Completing the square for a cosh-type well on the line

(a) A particle on the line has H = −d²/dx² + V with V = 9 cosh²x − sech⁴x − 8 sech⁶x (ħ²/2m = 1). E₀ is its lowest energy. Bound E₀ from below by factorizing H, and from above by a trial state.
(b) As in (a), with V = 9 cosh²x − sech⁴x − 20 sech⁶x.
(c) As in (a), with V = 9 cosh²x − sech⁴x − 36 sech⁶x.

Bounds are rounded outwards (lower ones down, upper ones up). Gaps, and the percentages by which bounds miss, come from the rounded numbers as printed.

(a) The ground state has no node, so work among even states. Put y = sech²x ∈ (0, 1], so that y′ = −2y tanh x, tanh²x = 1 − y and V = 9/y − y² − 8y³.

For real W(x), integrating ‖ψ′ + Wψ‖² by parts gives H = A†A + U, with A = d/dx + W and U = V + W′ − W². As A†A ≥ 0, E₀ ≥ inf U, and a number lies under U if the difference can be written with no negative term.

With W = a tanh x, U = 9/y − a² + (a² + a)y − y² − 8y³, and inf U is largest near a = 5.18. For W = (83/16) tanh x,
  W′ = 83y/16 and W² = 6889/256 − 6889y/256
  U = 9/y − 6889/256 + 8217y/256 − y² − 8y³
  y(U − 129/25) = 9 − 205249y/6400 + 8217y²/256 − y³ − 8y⁴ = (y − 2/3)²[(1 − y)(59/3 + 8y) + 139/768] + (1/4)(y − 5/6)² + (1/192 − 823y/172800) ≥ 0
so E₀ ≥ 129/25 = 5.16.

Upper bound. The mean energy of any trial state is at least E₀. The state ψ = (sech x)^a has ⟨yⁿ⁺¹⟩/⟨yⁿ⟩ = 2(a + n)/(2a + 2n + 1), and kinetic energy a²/(2a + 1). So ⟨H⟩ = a²/(2a + 1) + 9(2a − 1)/(2(a − 1)) − 4a(a + 1)/((2a + 1)(2a + 3)) − 64a(a + 1)(a + 2)/((2a + 1)(2a + 3)(2a + 5)), which has a minimum near a = 5.32, and a = 21/4 gives E₀ ≤ 441/184 + 171/17 − 175/207 − 40600/6417 < 5.2833.

So 5.1600 ≤ E₀ ≤ 5.2833, a gap of 2.3% of the zero-point energy. Numerically (uncertified) E₀ ≈ 5.27983. On the same scale the lower bound misses it by 2.3%, and the upper by 0.066%. In the numerical state, ⟨A†A⟩ makes up 3% of E₀ − 129/25 and ⟨U − 129/25⟩ the other 97%.

(b) Put y = sech²x ∈ (0, 1], so that y′ = −2y tanh x, tanh²x = 1 − y and V = 9/y − y² − 20y³.

With W = a tanh x, U = 9/y − a² + (a² + a)y − y² − 20y³, and inf U is largest near a = 6.89. For W = (41/6) tanh x,
  W′ = 41y/6 and W² = 1681/36 − 1681y/36
  U = 9/y − 1681/36 + 1927y/36 − y² − 20y³
  y(U + 259/50) = 9 − 37363y/900 + 1927y²/36 − y³ − 20y⁴ = (1 − y)[(y − 1/2)²(33 + 20y) + 8(y − 3/10)² + 1/60 + 49y/180] + 1/75 ≥ 0
so E₀ ≥ −259/50 = −5.18.

With W = (a + by²) tanh x, U = 9/y − a² + (a² + a)y − (2ab + 4b + 1)y² + (2ab + 5b − 20)y³ − b²y⁴ + b²y⁵, and inf U is largest near a = 6.22 and b = 1.26. For W = (249/40 + 5y²/4) tanh x,
  W′ = 249y/40 − 5y² + 25y³/4 and W² = 62001/1600 − 62001y/1600 + 249y²/16 − 249y³/16 + 25y⁴/16 − 25y⁵/16
  U = 9/y − 62001/1600 + 71961y/1600 − 345y²/16 + 29y³/16 − 25y⁴/16 + 25y⁵/16
  y(U + 181/40) = 9 − 54761y/1600 + 71961y²/1600 − 345y³/16 + 29y⁴/16 − 25y⁵/16 + 25y⁶/16 = (1 − y)[(y − 4/5)²[(1 − y)(71/8 + 65y/16 + 25y²/16) + 111/40] + 2(y − 7/8)² + (51/4000 − 9y/1600)] ≥ 0
so E₀ ≥ −181/40 = −4.525.

Upper bound. The state ψ = (sech x)^a has ⟨yⁿ⁺¹⟩/⟨yⁿ⟩ = 2(a + n)/(2a + 2n + 1), and kinetic energy a²/(2a + 1). So ⟨H⟩ = a²/(2a + 1) + 9(2a − 1)/(2(a − 1)) − 4a(a + 1)/((2a + 1)(2a + 3)) − 160a(a + 1)(a + 2)/((2a + 1)(2a + 3)(2a + 5)), which has a minimum near a = 7.16, and a = 29/4 gives E₀ ≤ 841/248 + 243/25 − 957/1085 − 47212/2821 < −4.5068.

So −4.5250 ≤ E₀ ≤ −4.5068, a gap of 0.24% of the zero-point energy (7.49). Numerically (uncertified) E₀ ≈ −4.50947. On the same scale the lower bounds −5.1800 and −4.5250 miss it by 9.0% and 0.21%, and the upper by 0.036%. In the numerical state, and for the last W, ⟨A†A⟩ makes up 5% of E₀ + 181/40 and ⟨U + 181/40⟩ the other 95%.

(c) Put y = sech²x ∈ (0, 1], so that y′ = −2y tanh x, tanh²x = 1 − y and V = 9/y − y² − 36y³.

With W = ay tanh x, U = 9/y − 2ay + (−a² + 3a − 1)y² + (a² − 36)y³, and inf U is largest near a = 9.54. For W = (28y/3) tanh x,
  W′ = 28y² − 56y/3 and W² = 784y²/9 − 784y³/9
  U = 9/y − 56y/3 − 541y²/9 + 460y³/9
  y(U + 75/4) = 9 + 75y/4 − 56y²/3 − 541y³/9 + 460y⁴/9 = (460/9)(y² − 541y/920 − 3/8)² + (8281/4176)(y − 87/91)² + 97y²/10005 ≥ 0
so E₀ ≥ −75/4 = −18.75.

Upper bound. The state ψ = (sech x)^a has ⟨yⁿ⁺¹⟩/⟨yⁿ⟩ = 2(a + n)/(2a + 2n + 1), and kinetic energy a²/(2a + 1). So ⟨H⟩ = a²/(2a + 1) + 9(2a − 1)/(2(a − 1)) − 4a(a + 1)/((2a + 1)(2a + 3)) − 288a(a + 1)(a + 2)/((2a + 1)(2a + 3)(2a + 5)), which has a minimum near a = 9.34, and a = 9 gives E₀ ≤ 81/19 + 153/16 − 120/133 − 95040/3059 = −46743/2576 < −18.145.

So −18.750 ≤ E₀ ≤ −18.145, a gap of 6.1% of the zero-point energy (9.84). Numerically (uncertified) E₀ ≈ −18.1569. On the same scale the lower bound misses it by 6.0%, and the upper by 0.12%. In the numerical state, ⟨A†A⟩ makes up 18% of E₀ + 75/4 and ⟨U + 75/4⟩ the other 82%.